An exciton in a spherical nanocrystal with an ionized acceptor

An electron (1) and a hole (2) have the mass ratio m₂/m₁ = 4. In excitonic units, without image forces, H = −0.4∇₁² − 0.1∇₂² + 1/r₁ − 1/r₂ − 1/r₁₂, in the continuum ball r < 1, with ψ = 0 at its wall. Enclose E, the lowest L = 0 level.

Bounds are rounded outwards (lower ones, floors and orbital energies down, and upper ones and Ritz values up). Gaps and differences come from the printed numbers.

With T₁ and T₂ the kinetic terms, 0.4T₁ + 0.02T₂ − 1/r₁₂ is hydrogen-like with 1/μ = 0.324, so it's at least −μ/2 ≥ −1.55. The rest, with 0.6T₁ and 0.98T₂, has independent particles. Their orbitals, bounded by local energies and named as in hydrogen, put floors under the first levels. The last column is an estimate from above, from the largest basis below.
level | orbitals | their energies | floor | Ritz value
1 | 1s 1s | 4.62, −2.54 | 0.53 | 1.64
2 | 1s 2s | 4.62, 0.62 | 3.69 | 5.18
3 | 2p 2p | 6.65, −0.01 | 5.09 | 7.97
4 | 1s 3s | 4.62, 5.08 | 8.15 | 9.73
5 | 2s 1s | 12.46, −2.54 | 8.37 | 11.62
Given a floor ρ under level 2, Temple's inequality is E ≥ ⟨H⟩ − variance/(ρ − ⟨H⟩) for ⟨H⟩ < ρ. Lehmann's method optimizes it, and can use any later floor that exceeds the previous level's Ritz value, as at levels 2 and 4.

Let x₁, x₂ and x₁₂ be the distances in units of the radius. Trial functions are (1 − x₁)(1 − x₂) times a polynomial Q in them.
Q = 1 has, in the unit ball, ⟨−½∇₁²⟩ = 5, ⟨−½∇₂²⟩ = 5, ⟨1/x₁⟩ = 5/2, ⟨1/x₂⟩ = 5/2 and ⟨1/x₁₂⟩ = 25/14. In H these count 0.8, 0.2, 1, −1 and −1 times. So ⟨H⟩ ≈ 4.000 + 1.000 + 2.500 − 2.500 − 1.786, and E ≤ 3.22. With variance 15.65, Temple subtracts 15.65/0.476: E ≥ −29.7, which is weaker than level 1's floor.
Q = −3 − x₁ + 3x₂ + x₁₂ has ⟨−½∇₁²⟩ = 15741/3067, ⟨−½∇₂²⟩ = 26103/3067, ⟨1/x₁⟩ = 7342/3067, ⟨1/x₂⟩ = 11410/3067 and ⟨1/x₁₂⟩ = 6850/3067. So ⟨H⟩ ≈ 4.1059 + 1.7022 + 2.3939 − 3.7202 − 2.2335, and E ≤ 2.25. With variance 11.36, Temple subtracts 11.36/1.442: E ≥ −5.63, which is weaker than level 1's floor.
Q = −8 − 5x₁ + 19x₂ + 3x₁₂ + 2x₁² + 3x₁x₂ − 12x₂² + x₁x₁₂ − 2x₂x₁₂ − x₁₂² has ⟨−½∇₁²⟩ ≈ 5.04196, ⟨−½∇₂²⟩ ≈ 13.1406, ⟨1/x₁⟩ ≈ 2.42078, ⟨1/x₂⟩ ≈ 4.95854 and ⟨1/x₁₂⟩ ≈ 2.33572. So ⟨H⟩ ≈ 4.034 + 2.628 + 2.421 − 4.959 − 2.336, and E ≤ 1.79. With variance 5.726, Temple subtracts 5.726/1.902: E ≥ −1.23, which is weaker than level 1's floor.

All Q up to a given degree, with gaps relative to ⟨1/r₁₂⟩ ≈ 2.30:
degree | functions | level whose floor is used | Lehmann lower | Ritz upper | relative gap | seconds, given the integrals
0 | 1 | 2 | −30 | 3.3 | 14 | 0.007
1 | 4 | 2 | −4.1 | 2.23 | 2.8 | 0.007
2 | 10 | 2 | 0.0 | 1.77 | 0.77 | 0.007
3 | 20 | 2 | 1.16 | 1.649 | 0.21 | 0.01
4 | 35 | 4 | 1.616 | 1.6334 | 0.0076 | 0.01
5 | 56 | 4 | 1.6305 | 1.632069 | 6.8e-4 | 0.02
7 | 120 | 4 | 1.631946 | 1.6319850 | 1.7e-5 | 0.03
9 | 220 | 4 | 1.6319780 | 1.6319840 | 2.6e-6 | 0.06
The first of these printed bounds to beat the floor 0.53 is at degree 3.

At degree 5, keeping only some powers of x₁₂, with the best Ritz value standing for E:
powers | functions | Lehmann | Ritz | E − Lehmann | Ritz − E
0 only | 21 | 0.93 | 1.707 | 0.70 | 0.075
0, 2, 4 | 34 | 1.05 | 1.648 | 0.58 | 0.016
0, 1 | 36 | 1.53 | 1.6359 | 0.10 | 0.0039

The best function's kinetic energies are 4.026 and 2.872, and the central charge contributes 2.344 and −5.313 (uncertified). As the radius varies:
radius | lower | upper
0.6 | 9.4093 | 9.4094
0.8 | 4.0553 | 4.0554
1 | 1.6319 | 1.6320
1.2 | 0.3376 | 0.3377